A four-state model of the C5–O6 spin correlation in OCHCHCHCHO, bounded by hand

C₄H₄O₂ is the planar all-trans zigzag O–CH–CH–CH–CH–O, numbered 1 to 6 in that order. Its chain bonds lie in the yz plane at ±30° to +y, with the even atoms towards +z, and all its angles are 120°. Its bonds, and their symmetric copies, are O1–C2 = 1.21, C2–C3 = 1.48, C3–C4 = 1.35 and C–H = 1.09 Å. Take the Coulomb Hamiltonian Ĥ of 6 π electrons (38 more are frozen) in 6 orbitals: π₁² π₂² π₃² of Hartree–Fock (RHF) in cc-pVDZ, and the 3 virtual π combinations closest to the STO-3G space. A is the C5–O6 spin correlation, the scalar product of the π spins on the two atoms, averaged over its C₂h images. Atomic orbitals are the valence STO-3G functions, projected on the active orbitals and Löwdin-orthogonalized.

Keep only the RHF determinant Φ and the normalized parts π₃² → π₄² of ĤΦ, π₃ → π₅ of AΦ and π₁ π₂ → π₄ π₅ of ĤΦ. In that order, rounding defines a finite model. With rows separated by semicolons, the energy above Φ's, in 0.01 Eh, is
H = [0, 7, 0, 11; 7, 60, 6, 0; 0, 6, 47, −5; 11, 0, −5, 132],
and A = −0.3168 + 0.01B, with
B = [0, 0, 9, 12; 0, 18, −3, 0; 9, −3, 14, −3; 12, 0, −3, 19].
Enclose ⟨B⟩ in the lowest eigenvector ψ of H, whose eigenvalue is E₀. Bounds are rounded outwards.

The bounds on s² and 2sΔ, and the second proof's energy U, are rounded up before they are used. Widths and the percentage come from the printed numbers.

Without its first row and column, H has Gershgorin discs that start at 60 − 6 = 54, 47 − 6 − 5 = 36 and 132 − 5 = 127. By interlacing, its second eigenvalue is at least β = 36. The discs of B give −21 ≤ B ≤ 34. A trial vector with mean energy U and variance σ² is within an angle of ψ whose sine s obeys s² ≤ σ²/(σ² + (β − U)²). If B has mean b and variance Δ² in it, splitting ψ along and across it gives b − 2sΔ − s²(b + 21) ≤ ⟨B⟩ ≤ b + 2sΔ + s²(34 − b).

Φ itself has U = b = 0, σ² = 7² + 11² = 170 and Δ² = 9² + 12² = 225. So s² ≤ 170/(170 + 36²) ≈ 0.116, 2sΔ ≤ 10.3, and ⟨B⟩ lies in [−13, 15].

First-order perturbation theory gives (1, −7/60, 0/47, −11/132), and 20 times that rounds to v = (20, −2, 0, −2). Then v·v = 408, Hv = (−36, 20, −2, −44) and Bv = (−24, −36, 192, 202), so U = −672/408 ≈ −1.64706, σ² = 3636/408 − U² ≈ 6.1990, b = −812/408 ≈ −1.990 and Δ² = 79540/408 − b² ≈ 191.0. So s² ≤ 6.1990/(6.1990 + 37.647²) ≈ 0.00436, 2sΔ ≤ 1.83, and ⟨B⟩ lies in [−4.0, 0.0].

Correcting each entry but the first by its residual over H_ii − U gives (20, −2 − 16.7/61.6, 2/48.6, −2 + 47.3/133.6), and 5 times that rounds to v = (100, −11, 0, −8). Then v·v = 10185, Hv = (−165, 40, −26, 44) and Bv = (−96, −198, 957, 1048), so U = −17292/10185 ≈ −1.697791, σ² = 31437/10185 − U² ≈ 0.20410, b = −15806/10185 ≈ −1.552 and Δ² = 2062573/10185 − b² ≈ 200.1. So s² ≤ 0.20410/(0.20410 + 37.698²) ≈ 0.000144, 2sΔ ≤ 0.340, and ⟨B⟩ lies in [−1.90, −1.20].

A second proof needs no gap. If H + λB − L is positive, its mean in ψ gives λ⟨B⟩ ≥ L − E₀ ≥ L − U, with U = −1.6977 from the last v. Each L is just under the lowest eigenvalue of H + λB, found numerically, at the best of 12 round λ of each sign. For λ = 0.05 and L = −1.7817 that matrix is [1.7817, 7, 0.45, 11.6; 7, 62.6817, 5.85, 0; 0.45, 5.85, 49.4817, −5.15; 11.6, 0, −5.15, 134.7317]. Eliminating from the last row up, exactly but shown rounded, leaves [0.78297, 7, 0.8934; 7, 62.6817, 5.85; 0.8934, 5.85, 49.28485], then [0.76678, 6.89396; 6.89396, 61.98732], and finally 0.76678 − 6.89396²/61.98732 ≈ 6×10⁻⁵. All pivots are positive, so ⟨B⟩ ≥ (−1.7817 + 1.6977)/0.05 = −1.68.

For λ = −0.05 and L = −1.6349 that matrix is [1.6349, 7, −0.45, 10.4; 7, 60.7349, 6.15, 0; −0.45, 6.15, 47.9349, −4.85; 10.4, 0, −4.85, 132.6849]. Eliminating from the last row up, exactly but shown rounded, leaves [0.81974, 7, −0.06985; 7, 60.7349, 6.15; −0.06985, 6.15, 47.75762], then [0.81963, 7.009; 7.009, 59.94293], and finally 0.81963 − 7.009²/59.94293 ≈ 9×10⁻⁵. All pivots are positive, so ⟨B⟩ ≤ (−1.6349 + 1.6977)/(−0.05) = −1.256.

The second proof's interval is 1.7 times narrower than the first proof's best. Together they put ⟨B⟩ in [−1.68, −1.256], and this model's ⟨A⟩ in [−0.3336, −0.32936]. Diagonalization (uncertified) gives E₀ = −1.7007, a second eigenvalue of 44.5 against β = 36, and ⟨B⟩ = −1.470, of whose size the width is 29%. With all ¹Ag states of these orbitals, ⟨A⟩ would be −0.448; the bounds cover neither the truncation nor the rounding.